Ground-state bootstrap of an anharmonic well in a magnetic field

A spinless particle of unit mass and charge moves in ℝ², with ħ = 1, in a uniform field B = 2 across the plane. H = ½(p − A)² + V, with A = ½B(−y, x) and
  V = 0.5x² + 0.25x⁴ + 0.5y² + 0.25y⁴ + 0.25x²y² + xy².
Bound the ground energy E₀ on both sides.

Bounds, including those on V and trial energies, are rounded outwards (lower ones down, upper ones up). Widths, growth factors and percentages come from the printed numbers.

Expanded,
  H = 0.5p_x² + 0.5p_y² − xp_y + yp_x + 0.25x⁴ + 0.25x²y² + 0.25y⁴ + xy² + x² + y².
Means are averaged over the symmetry y → −y with complex conjugation. The equations of motion are
  i[H, x] = p_x + y
  i[H, y] = p_y − x
  i[H, p_x] = p_y − x³ − 0.5xy² − y² − 2x
  i[H, p_y] = −p_x − 0.5x²y − y³ − 2xy − 2y
and stationarity gives
  O = y: ⟨p_y⟩ − ⟨x⟩ = 0
  O = p_x: ⟨p_y⟩ − ⟨x³⟩ − 0.5⟨xy²⟩ − ⟨y²⟩ − 2⟨x⟩ = 0
  O = xy: ⟨xp_y⟩ + ⟨yp_x⟩ − ⟨x²⟩ + ⟨y²⟩ = 0
  O = xp_x: ⟨p_x²⟩ + ⟨xp_y⟩ + ⟨yp_x⟩ − ⟨x⁴⟩ − 0.5⟨x²y²⟩ − ⟨xy²⟩ − 2⟨x²⟩ = 0
  O = yp_y: ⟨p_y²⟩ − ⟨xp_y⟩ − ⟨yp_x⟩ − 0.5⟨x²y²⟩ − ⟨y⁴⟩ − 2⟨xy²⟩ − 2⟨y²⟩ = 0
No operator lowers the ground energy, so ⟨O†[H, O]⟩ ≥ 0:
  O = x − iy: −⟨xp_y⟩ + ⟨yp_x⟩ + ⟨x²⟩ + ⟨y²⟩ + 1 ≥ 0
  O = p_x + ip_y: −⟨p_x²⟩ − ⟨p_y²⟩ + ⟨x³p_y⟩ − 0.5⟨x²yp_x⟩ + 0.5⟨xy²p_y⟩ − ⟨y³p_x⟩ − 2⟨xyp_x⟩ + ⟨y²p_y⟩ + 2⟨xp_y⟩ − 2⟨yp_x⟩ + 1.75⟨x²⟩ + 1.75⟨y²⟩ + ⟨x⟩ + 2 ≥ 0
  O = p_x − ip_y: ⟨p_x²⟩ + ⟨p_y²⟩ − ⟨x³p_y⟩ + 0.5⟨x²yp_x⟩ − 0.5⟨xy²p_y⟩ + ⟨y³p_x⟩ + 2⟨xyp_x⟩ − ⟨y²p_y⟩ − 2⟨xp_y⟩ + 2⟨yp_x⟩ + 1.75⟨x²⟩ + 1.75⟨y²⟩ + ⟨x⟩ + 2 ≥ 0
  O = p_x − ix: −⟨p_x²⟩ + ⟨xp_y⟩ − ⟨yp_x⟩ − ⟨x⁴⟩ − 0.5⟨x²y²⟩ − ⟨xy²⟩ − 0.5⟨x²⟩ + 0.25⟨y²⟩ + 1.5 ≥ 0
  O = p_y − iy: −⟨p_y²⟩ + ⟨xp_y⟩ − ⟨yp_x⟩ − 0.5⟨x²y²⟩ − ⟨y⁴⟩ − 2⟨xy²⟩ + 0.25⟨x²⟩ − 0.5⟨y²⟩ + ⟨x⟩ + 1.5 ≥ 0
Products of x and p are Weyl-ordered.

The lowest Landau level and V ≥ −0.001, which a sum of squares proves, give E₀ ≥ 0.999. With mixed moments, H equals 1.46 + v†Gv, where the positive pivots of G's Gaussian elimination show that it is a sum of squares:
  v = (p_y, ip_x, y², ixy, x², iy, x, 1), G = [0.5, −0.326, 0, −0.0822, 0, −0.75, −0.5, 0; −0.326, 0.5, 0.207, 0, −0.05, 0.5, 0.781, 0.0194; 0, 0.207, 0.25, −0.0385, 0.111, 0.008, 0.378, −0.0636; −0.0822, 0, −0.0385, 0.028, 0.0094, 0.122, −0.0025, −0.0036; 0, −0.05, 0.111, 0.0094, 0.25, −0.002, 0, −0.125; −0.75, 0.5, 0.008, 0.122, −0.002, 1.1272, 0.768, 0.0008; −0.5, 0.781, 0.378, −0.0025, 0, 0.768, 1.25, −0.0089; 0, 0.0194, −0.0636, −0.0036, −0.125, 0.0008, −0.0089, 0.071], pivots ≈ 0.50, 0.29, 0.10, 0.0045, 0.027, 0.0017, 0.0032, 0.0071
So E₀ ≥ 1.46.

By themselves, squares O†O with O above weight 2 add nothing, since their leading terms can't cancel. They count in the rows that impose both ⟨O†O⟩ ≥ 0 and ⟨O†[H, O]⟩ ≥ 0. The weights are 1 for x and y and 2 for each momentum. The table has the least and greatest ⟨H⟩ that the constraints allow, for all O up to a weight, from exactly checked semidefinite duals. The width between them is relative to E₀ − min V ≈ 1.55.

constraints | free moments | lower | upper | width | seconds
squares only | 16 | 1.469 | none | — | 0.02
both, weight 2 | 13 | 1.469 | 1.85 | 0.25 | 0.06
both, weight 3 | 27 | 1.5505 | 1.5584 | 0.0051 | 0.1
both, weight 4 | 43 | 1.5518198 | 1.551846 | 1.7×10⁻⁵ | 0.6
both, weight 5 | 70 | 1.55182279 | 1.55182282 | 1.9×10⁻⁸ | 3

A trial state with 46 oscillator states a mode gives E₀ ≤ 1.55182280. With constraints left out at weight 3, each bound's distance from the opposite end of the best interval, [1.55182279, 1.55182280], grows by the factor in brackets:

restriction | lower | upper
momenta appear in no product | 1.5440 (×5.9) | 1.80 (×38)
no O above weight 2 mixes variables | 1.5458 (×4.6) | 1.588 (×5.5)
⟨O†[H, O]⟩ ≥ 0 only to weight 2, stationarity kept | 1.469 (×63) | 1.85 (×45)
⟨O†O⟩ only to weight 2 | 1.469 (×63) | 1.82 (×41)

With ⟨H⟩ at most the trial state's energy, the constraints bound other means, beside uncertified values.

mean of | certified at weight 3 | an optimum with squares only
L = xp_y − yp_x | [0.0372, 0.0453] | 0.043
x² + y² | [0.6330, 0.6409] | 0.69
x | [−0.1583, −0.1538] | −0.17
x² − y² | [−0.0107, −0.0052] | −0.013
(x² + y²)² | [0.791, 0.819] | 0.52

The trial states (x + iy)ᵐ exp(−(x² + y²)/4v) have energies
  m = 0: 0.25/v + 2v + 1.75v² ≤ 1.590 at v = 0.29
  m = 1: 0.5/v − 1 + 4v + 5.25v² ≤ 2.315 at v = 0.27
At B = 0, weight 3 and a trial state put the ground energy in [1.2248, 1.2272], so the diamagnetic shift is in [0.32462, 0.32703]. Keeping the zero-field state adds B²⟨x² + y²⟩/8 ≈ 0.3781, which is 16% above the shift's upper bound. In other fields, at weight 3:

B | E₀ | ⟨xp_y − yp_x⟩
1 | [1.312, 1.325] | [0.019, 0.031]
3 | [1.8923, 1.8972] | [0.047, 0.065]
4 | [2.2956, 2.2990] | [0.052, 0.072]